Klein–Gordon levels of a spinless particle in the sech well, from both sides

In the continuum in three dimensions (ħ = c = 1, unit mass), (E − V)²ψ = (1 − ∇²)ψ with V = −1.2 sech(0.1r). Bound the lowest positive E for ℓ = 3 and ℓ = 4. Errors are relative to the binding energy 1 − E.

Bounds are rounded outwards (lower ones down, upper ones up). Errors come from the printed numbers.

In each sector, and for any φ(r), completing a square gives 1 − ∇² ≥ M = 1 + φ′ + (2ℓ + 2)φ/r − φ². A solution needs (E − V)² ≥ M somewhere, and V ≤ 0, so E ≥ inf L with L = V + √M. From above, a trial energy E < 1 is at or above the level once ⟨(E − V)²⟩ ≥ 1 + ⟨p²⟩ in some state, so any reduced radial function u gives E ≤ ⟨V⟩ + √(1 + ⟨p²⟩ − ⟨V²⟩ + ⟨V⟩²). From a simple start, and with coefficients from convex optimization, each step adds the term that does best and can be rounded and proved in interval arithmetic, with near ties going to the shorter formula. A few of the others, picked by rank, are compared with it, using unrounded and uncertified optima. The tables give L at a few radii, the lower bound's error, and the time to round and prove it. Errors are measured from the middle of a validated node count's interval.

Take ℓ = 3.
1. With φ = 0.6, M = 4.8/r + 0.64 and L ≥ 0.187, tightest at r ≈ 6.1.
2. Adding r/(400 + r²) removes 95% of the error. That gain would be 94% as large with r e^(−0.05r) and 20% with e^(−0.5r). With φ = 0.07 + 39.28r/(400 + r²), M = 0.56/r + 0.9951 + 353.52/(400 + r²) − 5.4992r/(400 + r²) − 1621.4784r²/(400 + r²)² and L ≥ 0.2192, tightest at r ≈ 6.0 and 15.
3. Adding r e^(−0.5r) removes 96% of the error. That gain would be 99% as large with r/(100 + r²) and 21% with 1/(5 + r). With φ = 0.14 + 36.215r/(400 + r²) − 0.1046r e^(−0.5r), M = 1.12/r + 0.9804 − 0.9414e^(−0.5r) + 0.081588r e^(−0.5r) + 325.935/(400 + r²) − 10.1402r/(400 + r²) − 0.01094116r²e^(−r) + 7.576178r²e^(−0.5r)/(400 + r²) − 1383.956225r²/(400 + r²)² and L ≥ 0.220875, tightest at r ≈ 4.5 and 6.9.
A node count gives 0.2209509 < E < 0.2209510.
step | L(3) | L(4.8) | L(6.4) | L(8.2) | L(10) | error | time
1 | 0.349 | 0.207 | 0.189 | 0.222 | 0.281 | 4.4% | 20 ms
2 | 0.2372 | 0.2208 | 0.2193 | 0.2211 | 0.2221 | 0.22% | 60 ms
3 | 0.22269 | 0.220883 | 0.220881 | 0.220905 | 0.220933 | 0.0097% | 0.2 s
u = r⁴ e^(−0.66r) has ⟨p²⟩ = 0.4356, ⟨V⟩ ≈ −0.9604 and ⟨V²⟩ ≈ 0.9382, so the root is about 1.1915 and E ≤ 0.232 (1.4%). u = r⁴ e^(−1.19√(r² + 100)) has ⟨p²⟩ ≈ 0.4307260, ⟨V⟩ ≈ −0.9712730 and ⟨V²⟩ ≈ 0.9526299, so the root is about 1.1922531 and E ≤ 0.220981 (0.0039%). The Schrödinger level, near 0.2425 with its rest mass, is too high by about 2.8%.

Take ℓ = 4.
1. With φ = 0.7, M = 7/r + 0.51 and L ≥ 0.272, tightest at r ≈ 7.0.
2. Adding r/(400 + r²) removes 95% of the error. That gain would be 94% as large with r e^(−0.05r). With φ = 0.07 + 39.6r/(400 + r²), M = 0.7/r + 0.9951 + 435.6/(400 + r²) − 5.544r/(400 + r²) − 1647.36r²/(400 + r²)² and L ≥ 0.3, tightest at r ≈ 6.4.
3. Adding r e^(−0.5r) removes 98% of the error. That gain would be 97% as large with r/(100 + r²). With φ = 0.14 + 36.544r/(400 + r²) − 0.10567r e^(−0.5r), M = 1.4/r + 0.9804 − 1.16237e^(−0.5r) + 0.0824226r e^(−0.5r) + 401.984/(400 + r²) − 10.23232r/(400 + r²) − 0.0111661489r²e^(−r) + 7.72320896r²e^(−0.5r)/(400 + r²) − 1408.551936r²/(400 + r²)² and L ≥ 0.301363, tightest at r ≈ 4.7, 7.3 and 11.
A node count gives 0.30139406 < E < 0.30139407.
step | L(4) | L(5.6) | L(7.2) | L(9.1) | L(10) | error | time
1 | 0.393 | 0.293 | 0.273 | 0.300 | 0.322 | 4.2% | 20 ms
2 | 0.3083 | 0.3006 | 0.3004 | 0.3020 | 0.3024 | 0.20% | 70 ms
3 | 0.301490 | 0.301384 | 0.301364 | 0.301398 | 0.301399 | 0.0044% | 0.2 s
u = r⁵ e^(−0.72r) has ⟨p²⟩ = 0.5184, ⟨V⟩ ≈ −0.91536 and ⟨V²⟩ ≈ 0.85479, so the root is about 1.22535 and E ≤ 0.3100 (1.2%). u = r⁵ e^(−1.36√(r² + 144)) has ⟨p²⟩ ≈ 0.51526626, ⟨V⟩ ≈ −0.92551766 and ⟨V²⟩ ≈ 0.86651582, so the root is about 1.22692028 and E ≤ 0.3014027 (0.0012%).

Without the node counts, the best bounds above put the step from one of these levels to the next between 0.08038 and 0.08053.